Effective mass along ∇z from the ground state's density, in a base-centred orthorhombic lattice with space group Cmcm

In the infinite continuum, H = −∇² + (∇²√ρ)/√ρ has ground state √ρ, where

ρ = 1 + 0.35 C₁ − 0.5 C₂
C₁ = cos x cos y
C₂ = cos x sin y sin z

The coordinates are the phases of the reciprocal basis vectors, in which ∇² = ∂x² + 0.75∂y² + 1.25∂z². For small k along ∇z the lowest band is φ|k|². Bound φ = m/m*, which is also a mean-field condensate's superfluid fraction at this density.

Bounds are rounded outwards (lower ones down, upper ones up). Percentages come from the printed numbers.

For periodic u, the state √ρ exp(iκ(z + u)) has energy κ²J, where J = ⟨ρ|∇(z + u)|²⟩ is a mean over the cell. The best u is exact to order κ², so φ = min J/1.25. Subdividing the cell proves 0.38 ≤ ρ ≤ 1.62, so φ ≥ 0.38. By Cauchy–Schwarz, any conserved current also gives a lower bound. A uniform one gives φ ≥ 1/⟨1/ρ⟩ ≥ 0.93, and straight streamlines (Leggett) the mean of each line's harmonic mean, φ ≥ 0.96. At fixed z, ρ averages to 1, so no u(z) improves on φ ≤ 1.

Any u has a residual r = ∇·ρ∇(z + u), and correcting it would lower J by exactly ⟨r (−∇·ρ∇)⁻¹ r⟩. Replacing ρ there by its extremes puts the minimum between J − R/0.38 and J − R/1.62, where R = ⟨r (−∇²)⁻¹ r⟩. These seven waves are needed, with −∇²f = tf:

wave | t | mean square
f₁ = cos x sin y cos z | 3 | 1/8
f₂ = sin 2y cos z | 4.25 | 1/4
f₃ = sin 2z | 5 | 1/2
f₄ = cos 2y sin 2z | 8 | 1/4
f₅ = cos 2x sin 2y cos z | 8.25 | 1/8
f₆ = cos 2x sin 2z | 9 | 1/4
f₇ = cos 2x cos 2y sin 2z | 12 | 1/8

∇z·∇C₁ = 0 and ∇z·∇C₂ = 1.25 f₁. So u = 0 has r = −0.625 f₁ and R = 0.625²×(1/8)/3 ≈ 0.01628, giving 0.965 ≤ φ ≤ 0.992. Next vary u in f₁.

−∇·(C₁∇f₁) = (11/16) f₂ + (19/16) f₅
−∇·(C₂∇f₁) = (5/16) f₃ − (1/2) f₄ + (9/16) f₆ − (3/4) f₇

With coefficient c₁, J = 1.25 + 0.15625 c₁ + 0.375 c₁². Near its minimum, u = −0.21 f₁ has J ≈ 1.23373 and
r = 0.005 f₁ + 0.05053125 f₂ − 0.0328125 f₃ + 0.0525 f₄ + 0.08728125 f₅ − 0.0590625 f₆ + 0.07875 f₇.
Then R ≈ 0.000622 (its largest parts being 24% from f₂, 19% from f₅ and 17% from f₃), so 0.9856 ≤ φ ≤ 0.9867. The best u has the symmetry of ∇z·∇ρ, and all such waves up to a cutoff give:

symmetrized waves in u | J/1.25 ≤ | φ ≥ | φ ≤ | width/(1 − φ) | time
1 with t ≤ 3 | 0.98698 | 0.98569 | 0.98668 | 7.3% | 0.9 ms
3 with t ≤ 5 | 0.98678 | 0.98597 | 0.98659 | 4.6% | 2 ms
8 with t ≤ 9 | 0.98652 | 0.98633 | 0.98648 | 1.1% | 1 ms
18 with t ≤ 17.25 | 0.986440 | 0.986424 | 0.986437 | 0.096% | 1 ms
40 with t ≤ 29 | 0.98643281 | 0.98643215 | 0.98643266 | 0.0038% | 2 ms
88 with t ≤ 48 | 0.98643251 | 0.98643248 | 0.98643250 | 0.00015% | 2 ms

So 1.01375410 ≤ m*/m ≤ 1.01375413. Second order in ρ − 1 gives 1 − 0.01628/1.25, which is provably too high, by about 4.0% of 1 − φ. Along ∇x, φ lies in [0.9710, 0.9711], so that direction is heavier. Along ∇y, φ lies in [0.9782, 0.9783], so that direction is heavier.

Changing the modulation gives:

ρ | second order | certified φ
1 + 0.175 C₁ − 0.25 C₂ | 0.9967 | [0.9967, 0.9968]
1 − 0.5 C₂ | 0.9870 | [0.9866, 0.9867]
1 + 0.35 C₁ | 1 | 1